How a Zeeman field on C5 polarizes the rest of 3-borylaniline

3-Borylaniline, C₆H₈BN, is the planar ring C(NH₂)–CH–C(BH₂)–CH–CH–CH, numbered 1 to 6 in that order, with N7 on C1 and B8 on C3. The ring atoms lie on a circle in the yz plane, with z pointing from its centre to C1 and numbers increasing from +z towards +y, and outside bonds are radial (120° angles within substituents). It has C1–C2 = 1.41, C2–C3 = 1.41, C3–C4 = 1.41, C4–C5 = 1.40, C5–C6 = 1.40, C6–C1 = 1.41, C1–N7 = 1.38, C3–B8 = 1.54, N–H = 1.01, C–H = 1.09 and B–H = 1.19 Å. Ĥ is the Coulomb Hamiltonian of 8 π electrons (48 more are frozen) in 8 orbitals: π₁² π₂² π₃² π₄² of Hartree–Fock (RHF) in cc-pVDZ, and the 4 virtual π combinations closest to the STO-3G space. Its rounded integrals define a finite-basis problem, not the continuum one. Energies are in Eh, with totals counted from E(RHF) = −311.010 Eh. The Fock levels are π₁ −0.531 (31% on N7), π₂ −0.442 (39% on N7), π₃ −0.339 (26% on C6), π₄ −0.283 (26% on C4), π₅ 0.158 (50% on B8), π₆ 0.256 (29% on C5), π₇ 0.322 (37% on B8) and π₈ 0.486 (23% on C3). Percentages are uncertified weights of orbitals on atoms and, below, of vectors in excitations i → a of the RHF determinant (only the largest are listed).

ψ is the lowest of 1764 ¹A′ states (in Cs), with energy E₀. Let O_b be the π spin S_z on atom b, in Löwdin-orthogonalized projections of the valence STO-3G functions. Adding −εO_a to Ĥ, where a is C5, changes ⟨O_b⟩ by εR_b to first order. Bound R_b, first when b is N7. Bounds are rounded outwards. Widths are taken from the printed bounds; other table entries, intermediate steps and diagnostics use unrounded values.

As an exception, the self-response's ratio to the uncoupled one comes from the printed numbers. Its range is rounded outwards.

R_b = 2⟨f|K⁻¹|g⟩, where K = Ĥ − E₀, and f and g are O_aψ and O_bψ, both triplets. An untimed diagonalization, then verified, supplies ψ and the gap in K ⪰ Δ for each symmetry in which f has a part:
symmetry | states | lowest state | Δ | f consists of | ‖f‖ | ‖g‖ | ⟨f, g⟩
³A′ | 2352 | 31% π₃ → π₅ | 0.178 | 25% π₃ → π₆ and 16% π₂ → π₆ | 0.397 | 0.1835 | 0.0017

For any x and y, with residuals r = f − Kx and s = g − Ky, J = ⟨f, y⟩ + ⟨x, s⟩ is off by ⟨r|K⁻¹|s⟩. As ‖2K⁻¹ − 1/Δ‖ ≤ 1/Δ, R_b lies in 2J + (⟨r, s⟩ ± ‖r‖‖s‖)/Δ (Barnsley–Robinson). With x = y = 0 this is (0.001728 ± 0.3970×0.1835)/0.178 ≈ [−0.40, 0.42]. Taking x = f/ω, with f's mean excitation energy ω = 0.293, and y likewise, gives 0.0206 + (0.001821 ± 0.1589×0.04599)/0.178 ≈ [−0.011, 0.072]. Later rows make J stationary in larger spaces: the span of O_cψ over all atoms c, or excitations of the determinant. Widths are relative to the uncertified R_b = 0.0399.
x and y | dimension | ms | 2J | centre shift | ± | R_b | relative width | R_a
x = y = 0 | 0 | 53 | 0 | 0.01 | 0.409 | [−0.40, 0.42] | 2060% | [0.00, 1.78]
x ∝ f, y ∝ g | 1 | 66 | 0.0206 | 0.0102 | 0.0411 | [−0.011, 0.072] | 208% | [1.07, 1.37]
span of all O_cψ | 7 | 68 | 0.0296 | 0.0131 | 0.0317 | [0.011, 0.075] | 160% | [1.11, 1.40]
singles | 16 | 100 | 0.03 | 0.026 | 0.249 | [−0.20, 0.31] | 1280% | [0.88, 2.24]
up to doubles | 172 | 100 | 0.024 | 0.033 | 0.214 | [−0.16, 0.28] | 1100% | [0.97, 2.16]
up to triples | 748 | 130 | 0.0398 | 0.0011 | 0.0178 | [0.023, 0.059] | 90% | [1.19, 1.30]
up to quadruples | 1604 | 280 | 0.0394 | 0.0024 | 0.008 | [0.033, 0.050] | 43% | [1.199, 1.249]
up to quintuples | 2180 | 400 | 0.0398781 | −0.0000088 | 0.000029 | [0.039840, 0.039899] | 0.15% | [1.203815, 1.203877]

The 7 vectors made from the correlated ψ give an interval 6.9 times narrower than the 172 excitations of the determinant.

For all atoms, beside the uncertified sum over uncoupled RHF orbitals:
b | bonds from C5 | ⟨f, g⟩ | uncoupled | x ∝ f, y ∝ g | span of all O_cψ | up to quintuples | first of all the trial spaces to fix the sign
C5 | 0 | 0.1576 | 0.365 | [1.07, 1.37] | [1.11, 1.40] | [1.203815, 1.203877] | x ∝ f, y ∝ g
C4 | 1 | −0.0804 | −0.148 | [−0.85, −0.51] | [−0.87, −0.55] | [−0.672407, −0.672326] | x ∝ f, y ∝ g
C6 | 1 | −0.0814 | −0.153 | [−0.85, −0.52] | [−0.88, −0.56] | [−0.682586, −0.682501] | x ∝ f, y ∝ g
C1 | 2 | 0.0128 | 0.004 | [0.06, 0.36] | [0.13, 0.39] | [0.23804, 0.23816] | x ∝ f, y ∝ g
C3 | 2 | 0.0132 | 0.004 | [0.07, 0.37] | [0.14, 0.42] | [0.24897, 0.24908] | x ∝ f, y ∝ g
C2 | 3 | −0.0259 | −0.071 | [−0.58, −0.23] | [−0.63, −0.30] | [−0.430415, −0.430335] | x ∝ f, y ∝ g
N7 | 3 | 0.0017 | −0.0003 | [−0.011, 0.072] | [0.011, 0.075] | [0.039840, 0.039899] | span of all O_cψ
B8 | 3 | 0.0023 | −4×10⁻⁶ | [−0.003, 0.087] | [0.028, 0.088] | [0.054409, 0.054485] | span of all O_cψ

Alternation of the sign with the number of bonds provably fails at N7 and B8. By the best bounds on R_a, the self-response is 3.29 to 3.30 times the uncoupled one.